Heat-bath dynamics of the paths of a 3-state Markov chain

A doubly infinite sequence of the letters a, b, c is a stationary Markov chain, whose transition matrix is [[3,2,1], [1,1,4], [1,3,2]]/6. At rate 1 each site is redrawn given all the others. Bound the generator's gap Δ in equilibrium.

All bounds are rounded outwards (lower ones down, upper ones up). The percentage width comes from the printed bounds, as does the percentage after “at least”, which is rounded down.

Minus the generator is H = Σhᵢ, with projectors hᵢ = 1 − (conditional average over site i). In each context, with a dot for that site, the odds of a:b:c are
9:2:1 in a·a
6:2:3 in a·b
3:8:2 in a·c
3:1:4 in b·a
2:1:12 in b·b
1:4:8 in b·c
3:3:2 in c·a
2:3:6 in c·b
1:12:4 in c·c

Path coupling gives Δ ≥ κ if a one-site difference between two copies always heals faster, by κ, than it spreads. The difference heals at rate 1, and spreads at the total variation by which it shifts a neighbour's law. When the site beyond is a, b, c, that is:
difference | left | right | worst total
a/b | 9/44, 3/10, 13/44 | 5/12, 29/55, 6/13 | 91/110
a/c | 27/52, 31/104, 45/136 | 3/8, 4/11, 38/221 | 93/104
b/c | 62/143, 47/195, 81/187 | 1/4, 14/55, 88/221 | 2022/2431
So κ = 1 − 93/104 = 11/104.

H² is H plus anticommutators, and only nearby ones can be negative. They obey {hᵢ,hⱼ} ≥ −c(hᵢ + hⱼ), with c the largest canonical correlation below 1 between the two sites, given the rest. The leading cases, one for each nonzero value:
context | joint weights | c²
a··a | [[27,6,3], [6,2,8], [3,3,2]] | 4576x² − 1087x + 36 = 0, x = 0.198
a··b | [[18,6,9], [4,2,24], [2,3,6]] | 778635x² − 211244x + 5184 = 0, x = 0.244
a··c | [[9,24,6], [2,8,16], [1,12,4]] | 0.197
b··a | [[9,2,1], [3,1,4], [12,12,8]] | 37440x² − 6001x + 216 = 0, x = 0.106
b··b | [[6,2,3], [2,1,12], [8,12,24]] | 707850x² − 114521x + 3456 = 0, x = 0.122
b··c | [[3,8,2], [1,4,8], [4,48,16]] | 0.0960
c··a | [[9,2,1], [9,3,12], [6,6,4]] | 35904x² − 7225x + 324 = 0, x = 0.134
c··b | [[6,2,3], [6,3,36], [4,6,12]] | 226270x² − 47311x + 1728 = 0, x = 0.162
c··c | [[3,8,2], [3,12,24], [2,24,8]] | 0.172
So c ≤ 0.494: H² ≥ (1 − 2c)H gives Δ ≥ 0.012.

The transfer matrix on a, b, c is [[3,2,1], [1,1,4], [1,3,2]]/6. From (3x + 1)(3x − 1)(x − 1) = 0 its top eigenvalue is 1, with left vector (8, 11, 13) and right (1, 1, 1). So P(aa) = 1/8, P(ab) = 1/12, P(ac) = 1/24, P(ba) = 11/192, P(bb) = 11/192, P(bc) = 11/48, P(ca) = 13/192, P(cb) = 13/64, P(cc) = 13/96.

Upper bounds. A test function Σₓe^(ikx)uₓ gives Δ ≤ f/S, its Dirichlet form over its variance, per site. Below, [w] is 1 where the string w occurs and 0 elsewhere. For u = [a] at k = 0, f sums probability × rate × |change|² over one direction of each move that contributes: a(b→a)a 1/72 × 3/4 × 1; a(b→a)b 1/72 × 6/11 × 1; a(b→a)c 1/18 × 3/13 × 1; a(c→a)a 1/144 × 3/4 × 1; a(c→a)b 1/48 × 6/11 × 1; a(c→a)c 1/72 × 3/13 × 1; b(b→a)a 11/1152 × 3/8 × 1; b(b→a)b 11/1152 × 2/15 × 1; b(b→a)c 11/288 × 1/13 × 1; b(c→a)a 11/288 × 3/8 × 1; b(c→a)b 11/96 × 2/15 × 1; b(c→a)c 11/144 × 1/13 × 1; c(b→a)a 13/384 × 3/8 × 1; c(b→a)b 13/384 × 2/11 × 1; c(b→a)c 13/96 × 1/17 × 1; c(c→a)a 13/576 × 3/8 × 1; c(c→a)b 13/192 × 2/11 × 1; c(c→a)c 13/288 × 1/17 × 1. S is the Fourier sum of the covariances at all distances. The best few distinct bounds from each length of string, with k the best multiple of π/2 or π/3 for each u:
u | mean | covariance at distance 0, 1, … | k | S | f | Δ ≤
[a] | 1/4 | 3/16, 1/16, 1/48 | 0 | 3/8 | 0.1441 | 0.385
[b] | 11/32 | 231/1024, −187/3072, 77/3072 | π | 429/1024 | 0.1736 | 0.415
[a] − [c] | −5/32 | 647/1024, 389/3072, 647/9216 | 0 | 2201/2048 | 0.488 | 0.455
[b] − [c] | −1/16 | 191/256, −187/768, 191/2304 | π | 379/256 | 0.577 | 0.390
[aa] | 1/8 | 7/64, 3/64, 1/64 | 0 | 1/4 | 0.13653 | 0.547
[bc] | 11/48 | 407/2304, −121/2304, 55/2304 | π | 803/2304 | 0.206 | 0.592
[bcb] | 11/96 | 935/9216, −121/9216, 77/3072 | π | 1837/9216 | 0.1375 | 0.690
[cbc] | 13/96 | 1079/9216, −169/9216, 247/9216 | π | 2041/9216 | 0.146 | 0.660
Optimizing u on 2, 3, 4, 5 sites (6, 18, 54, 162 parameters, 0.1 s) gives Δ ≤ 0.381, 0.377, 0.377, 0.377 at k = 0.

Lower bounds. Let εₘ be the least nonzero level of m consecutive terms with the worst fixed boundary. Terms more than 1 apart commute, so their products are ≥ 0, and ‖h‖ ≤ 1. Squaring the block and adding its translates, as Knabe did, then gives Δ ≥ (mεₘ − 1)/(m − 1). Gosset and Mozgunov's weights j(m + 1 − j) on the terms give (35/32)(ε₅ − 1/7) at m = 5. A semidefinite program also finds a γ for which H² − γH splits into positive m-term pieces and positive distant products, so Δ ≥ γ.
m | largest matrix | εₘ ≥ | that boundary | Knabe | Gosset–Mozgunov | unknowns in the program | γ | seconds
2 | 9 | 0.5060 | a…b | 0.012 | 0.012 | 27 | 0.321 | 0.04
3 | 27 | 0.4656 | a…a | 0.1984 | 0.23 | 324 | 0.364 | 0.1
4 | 81 | 0.4258 | a…b | 0.2344 | 0.268 | – | not run | 0.03
5 | 243 | 0.4083 | a…a | 0.260 | 0.290 | – | not run | 0.2

So 0.364 ≤ Δ ≤ 0.377, a width of 3.4% of the upper bound. The level ε₅ exceeds Δ by at least 8.3%.